Intermediate Hamiltonians for a spiked oscillator

In the continuum in three dimensions, H = −∇² + V(r) (ħ = 1, mass ½), with V(r) = r² + 100/r^(3/2). Bound the lowest level E with ℓ = 2 and with ℓ = 3, by splitting off a solvable harmonic Hamiltonian H₀ and projecting the rest on N functions. Errors, in brackets, are relative to the kinetic energy.

Bounds are rounded outwards (lower ones down, upper ones up). Errors come from the printed numbers.

Write H = H₀ + W with W > 0. By Cauchy–Schwarz, W ≥ Σ|i⟩(B⁻¹)ᵢⱼ⟨j| for any N functions, where Bᵢⱼ = ⟨i|1/W|j⟩. Bazley takes H₀'s lowest eigenstates, so the levels are bounded below by those of an N×N matrix, but capped at the first level of H₀ that is left out. Ritz's upper bound uses ⟨i|W|j⟩ in place of B⁻¹. Integrals and eigenvalues are enclosed in interval arithmetic, and errors are measured from the middle of a validated node count's interval. The tables give that matrix's lowest eigenvalue (the lower end of its enclosure), the cap, and the resulting bounds.

For ℓ = 2, 29.90503058 < E < 29.90503060, with a kinetic energy near 1.46, and the next level is between 33.673 and 33.674, with a kinetic energy near 3.36. The base potential r² leaves W = 100/r^(3/2). H₀'s levels begin 7, 11 and 15, and its first two reduced radial functions are r³e^(−r²/2) and (1 − 2r²/7)r³e^(−r²/2). In the first, ⟨1/W⟩ ≈ 0.0249299, whose inverse 40.1125 replaces ⟨W⟩ ≈ 48.3957. For N = 2, with normalized functions, B ≈ [[0.0249299, −0.00999420], [−0.00999420, 0.0342786]] and B⁻¹ ≈ [[45.4215, 13.2430], [13.2430, 33.0338]].
N | matrix's lowest | cap | lower | Ritz | lower, next level
1 | 47.11 | 11 | 11.0 (1290%) | 55.4 (1750%) | 11.0 (675%)
2 | 34.336 | 15 | 15.0 (1020%) | 36.69 (465%) | 15.0 (556%)
3 | 30.860 | 19 | 19.0 (747%) | 31.60 (116%) | 19.0 (437%)
4 | 30.007 | 23 | 23.00 (473%) | 30.17 (18%) | 23.0 (318%)
6 | 29.90502855 | 31 | 29.9050285 (0.00014%) | 29.905066 (0.0024%) | 31.00 (80%)
The cap sets the lower bound on E at N = 1, 2, 3 and 4.

Lowering the base to r² − 6 makes W more nearly constant, but lowers the caps. In its lowest state, ⟨1/W⟩ ≈ 0.02129908, whose inverse 46.9504 replaces ⟨W⟩ ≈ 54.3957. For N = 2, with normalized functions, B ≈ [[0.0212991, −0.00731535], [−0.00731535, 0.0273153]] and B⁻¹ ≈ [[51.7064, 13.8476], [13.8476, 40.3181]].
N | matrix's lowest | cap | lower | Ritz | lower, next level
1 | 47.95 | 5 | 5.0 (1710%) | 55.4 (1750%) | 5.0 (853%)
2 | 34.680 | 9 | 9.0 (1430%) | 36.69 (465%) | 9.0 (734%)
3 | 30.996 | 13 | 13.0 (1160%) | 31.60 (116%) | 13.0 (615%)
4 | 30.041 | 17 | 17.0 (884%) | 30.17 (18%) | 17.0 (496%)
6 | 29.90503694 | 25 | 25.00 (336%) | 29.905066 (0.0024%) | 25.00 (258%)
The cap sets the lower bound on E at N = 1, 2, 3, 4 and 6.
The lowered base gives no better lower bound on E at any N up to 6.

For ℓ = 3, 30.40094306 < E < 30.40094307, with a kinetic energy near 1.94, and the next level is between 34.179 and 34.180, with a kinetic energy near 3.85. With the base r², H₀'s levels begin 9, 13 and 17, and its first two reduced radial functions are r⁴e^(−r²/2) and (1 − 2r²/9)r⁴e^(−r²/2). In the first, ⟨1/W⟩ ≈ 0.0302720, whose inverse 33.0338 replaces ⟨W⟩ ≈ 38.0252. For N = 2, with normalized functions, B ≈ [[0.0302720, −0.0107028], [−0.0107028, 0.0391014]] and B⁻¹ ≈ [[36.5732, 10.0108], [10.0108, 28.3147]].
N | matrix's lowest | cap | lower | Ritz | lower, next level
1 | 42.03 | 13 | 13.0 (897%) | 47.1 (861%) | 13.0 (550%)
2 | 33.209 | 17 | 17.0 (691%) | 34.74 (224%) | 17.0 (446%)
3 | 30.898 | 21 | 21.00 (485%) | 31.35 (49%) | 21.0 (342%)
4 | 30.4342 | 25 | 25.00 (278%) | 30.51 (5.6%) | 25.00 (238%)
6 | 30.4009430228 | 33 | 30.400943022 (2.2×10⁻⁶%) | 30.40094334 (0.000014%) | 33.00 (31%)
The cap sets the lower bound on E at N = 1, 2, 3 and 4.

Lowering the base to r² − 6 makes W more nearly constant, but lowers the caps. In its lowest state, ⟨1/W⟩ ≈ 0.0252093, whose inverse 39.6679 replaces ⟨W⟩ ≈ 44.0252. For N = 2, with normalized functions, B ≈ [[0.0252093, −0.00744433], [−0.00744433, 0.0304961]] and B⁻¹ ≈ [[42.7495, 10.4355], [10.4355, 35.3385]].
N | matrix's lowest | cap | lower | Ritz | lower, next level
1 | 42.67 | 7 | 7.0 (1210%) | 47.1 (861%) | 7.0 (706%)
2 | 33.470 | 11 | 11.0 (1000%) | 34.74 (224%) | 11.0 (602%)
3 | 30.991 | 15 | 15.0 (794%) | 31.35 (49%) | 15.0 (498%)
4 | 30.4503 | 19 | 19.0 (588%) | 30.51 (5.6%) | 19.0 (394%)
6 | 30.4009430556 | 27 | 27.00 (175%) | 30.40094334 (0.000014%) | 27.00 (186%)
The cap sets the lower bound on E at N = 1, 2, 3, 4 and 6.
The lowered base gives no better lower bound on E at any N up to 6.